Ising model on the two-leg ladder: how to share the energy among clusters

The infinite two-leg ladder consists of the integer points (x, y) with y = 0 or 1, with metric R² = x² + y². Each site has a spin σ = ±1, and H = Σ J σᵢσⱼ − Σ h σᵢ, counting each pair once, with couplings labelled by symmetry class.

class | R² | example | pairs per site
1 | 1 | (0,0) to (1,0) | 1
1′ | 1 | (0,0) to (0,1) | 1/2
2 | 2 | (0,0) to (1,1) | 1
3 | 4 | (0,0) to (2,0) | 1

Bound the ground-state energy per site, E₀, for (J₁, J₁′, J₂, J₃, h) = (4, 4, 2, 1, 8), (6, 3, 1, −2, 12) and (5, 5, 2, −2, 12).

With spatial averages M = ⟨σ⟩ and C = ⟨σᵢσⱼ⟩, the energy per site is E = J₁C₁ + (1/2)J₁′C₁′ + J₂C₂ + J₃C₃ − hM. If a cluster's energy ε averages to E over its symmetry images, then E₀ ≥ min ε. Equal shares divide each coefficient by the number of such terms in the cluster. Optimized shares, from a linear program, move weight between terms that are congruent under the lattice's symmetries. Consistent marginals also allow differences of congruent products that are not in H, which average to zero too. Every bound is checked exactly on all states. The clusters need not be nested, and a site's letter also stands for its value.

sites | cluster | terms in M, C₁, C₁′, C₂, C₃ | states up to symmetry
4 | a (−1,0), b (0,0), c (1,0), d (0,1) | 4, 2, 1, 2, 1 | 12
6 | a (0,0), b (1,0), c (2,0), d (0,1), e (1,1), f (2,1) | 6, 4, 3, 4, 2 | 24
8 | a (−1,0), b (0,0), c (1,0), d (2,0), e (−1,1), f (0,1), g (1,1), k (2,1) | 8, 6, 4, 6, 4 | 76
10 | a (−1,0), b (0,0), c (1,0), d (2,0), e (3,0), f (−1,1), g (0,1), k (1,1), l (2,1), m (3,1) | 10, 8, 5, 8, 6 | 288
12 | a (−2,0), b (−1,0), c (0,0), d (1,0), e (2,0), f (3,0), g (−2,1), k (−1,1), l (0,1), m (1,1), o (2,1), p (3,1) | 12, 10, 6, 10, 8 | 1072

The 6-site cluster can be checked by hand. The table below lists its states up to symmetry, with their sums of the terms in M, C₁, C₁′, C₂, C₃, and their energies.
For (4, 4, 2, 1, 8), equal shares for (M, C₁, C₁′, C₂, C₃) are (−4/3, 1, 2/3, 1/2, 1/2), which gives ε₁ ≥ −17/3. Adding (1/6)(a + c + d + f) − (1/3)(b + e) − (1/6)(ad + cf) + (1/3)be, which averages to 0, gives ε₁′ ≥ −13/3.
For (6, 3, 1, −2, 12), equal shares are (−2, 3/2, 1/2, 1/4, −1), which gives ε₂ ≥ −23/2. Adding (3/8)(a + c + d + f) − (3/4)(b + e), which averages to 0, gives ε₂′ ≥ −17/2.
For (5, 5, 2, −2, 12), equal shares are (−2, 5/4, 5/6, 1/2, −1), which gives ε₃ ≥ −21/2. Adding (5/16)(a + c + d + f) − (5/8)(b + e) − (1/48)(ad + cf) + (1/24)be, which averages to 0, gives ε₃′ ≥ −8.

abcdef | sums of its terms | 6ε₁ | 3ε₁′ | 4ε₂ | 4ε₂′ | 12ε₃ | 4ε₃′
++++++ | 6, 4, 3, 4, 2 | 6 | 3 | −22 | −22 | −54 | −18
+++++− | 4, 2, 1, 2, 0 | −10 | −5 | −16 | −19 | −44 | −17
++++−+ | 4, 0, 1, 0, 2 | −22 | −11 | −38 | −32 | −110 | −32
++++−− | 2, 2, −1, −2, 0 | −14 | −7 | −8 | −5 | −40 | −11
+++−+− | 2, 0, −1, 0, 2 | −14 | −7 | −26 | −32 | −82 | −32
+++−−− | 0, 4, −3, −4, 2 | 6 | 3 | 6 | 6 | −18 | −6
++−++− | 2, 0, 3, 0, −2 | −10 | −7 | −2 | −8 | 6 | −3
++−+−+ | 2, −2, −1, 2, 0 | −26 | −13 | −28 | −25 | −76 | −23
++−+−− | 0, 0, 1, 0, −2 | −2 | −3 | 10 | 10 | 34 | 11
++−−++ | 2, 0, −1, 0, −2 | −26 | −13 | −10 | −16 | −34 | −16
++−−+− | 0, −2, 1, −2, 0 | −14 | −9 | −12 | −21 | −32 | −18
++−−−+ | 0, 0, −3, 0, −2 | −18 | −9 | 2 | 2 | −6 | −2
++−−−− | −2, 2, −1, −2, 0 | 18 | 7 | 24 | 21 | 56 | 16
+−++−+ | 2, −4, 3, −4, 2 | −34 | −13 | −46 | −34 | −126 | −32
+−++−− | 0, −2, 1, −2, 0 | −14 | −3 | −12 | −3 | −32 | −3
+−+−+− | 0, −4, −3, 4, 2 | −18 | −9 | −34 | −34 | −90 | −30
+−+−−− | −2, 0, −1, 0, 2 | 18 | 13 | 6 | 12 | 14 | 10
+−−+−− | −2, 0, 3, 0, −2 | 22 | 13 | 30 | 36 | 102 | 39
+−−−+− | −2, −2, −1, 2, 0 | 6 | 1 | 4 | 1 | 20 | 4
+−−−−+ | −2, 0, −1, 0, −2 | 6 | 7 | 22 | 28 | 62 | 26
+−−−−− | −4, 2, 1, 2, 0 | 54 | 29 | 48 | 51 | 148 | 52
−+−−+− | −2, −4, 3, −4, 2 | −2 | −5 | −14 | −26 | −30 | −20
−+−−−− | −4, 0, 1, 0, 2 | 42 | 17 | 26 | 20 | 82 | 22
−−−−−− | −6, 4, 3, 4, 2 | 102 | 51 | 74 | 74 | 234 | 78

For (4, 4, 2, 1, 8), take σ = −1 only where x − y ≡ 0 mod 3 (6-site cell). Its moments (M, C₁, C₁′, C₂, C₃) are (1/3, −1/3, −1/3, 1/3, −1/3), so E₀ ≤ −13/3. The table gives a lowest state of each cluster under equal shares, and its lower bounds. Gaps, in brackets, are relative to the ordering energy (a uniformly random configuration’s energy minus this one’s), 13/3. Consistent marginals gain nothing over optimized shares on these clusters.

sites | lowest state | equal | optimized
4 | +−++ | −7 (62%) | −23/5 (6.2%)
6 | +−++−+ | −17/3 (31%) | −13/3
8 | ++−++−++ | −14/3 (7.7%) | −13/3
10 | +−+−++−+−+ | −23/5 (6.2%) | −13/3
12 | ++−+−++−++−+ | −91/20 (5.0%) | −13/3

So E₀ = −13/3. On 4 sites equal shares pick +−++, which, averaged over the cluster's symmetries, gives ⟨b⟩ = −1 but ⟨d⟩ = 1, although these are congruent.

For (6, 3, 1, −2, 12), take σ = −1 only where x + y ≡ 0 mod 2 (4-site cell). Its moments are (0, −1, −1, 1, 1), so E₀ ≤ −17/2. Gaps, in brackets, are relative to the ordering energy, 17/2. Consistent marginals gain nothing over optimized shares on these clusters. An entry “same” repeats the bound to its left.

sites | lowest state | equal | optimized
4 | +−++ | −29/2 (71%) | −53/6 (3.9%)
6 | +−++−+ | −23/2 (35%) | −17/2
8 | +−+−−+−+ | −17/2 | same
10 | +−+−++−+−+ | −99/10 (16%) | −17/2
12 | ++−+−++−+−++ | −17/2 | same

So E₀ = −17/2.

For (5, 5, 2, −2, 12), take σ = −1 only at (0,1), with period (2,0) (4-site cell). Its moments are (1/2, 0, 0, 0, 1), so E₀ ≤ −8. Gaps, in brackets, are relative to the ordering energy, 8. Consistent marginals gain nothing over optimized shares on these clusters.

sites | lowest state | equal | optimized
4 | +−++ | −27/2 (69%) | −55/6 (15%)
6 | +−++−+ | −21/2 (31%) | −8
8 | +++++−+− | −8 | same
10 | +−+−++−+−+ | −89/10 (11%) | −8
12 | +++++++−+−+− | −8 | same

So E₀ = −8.

The linear programs for the two largest clusters took 0.2 s on 10 sites and 2 s on 12 sites.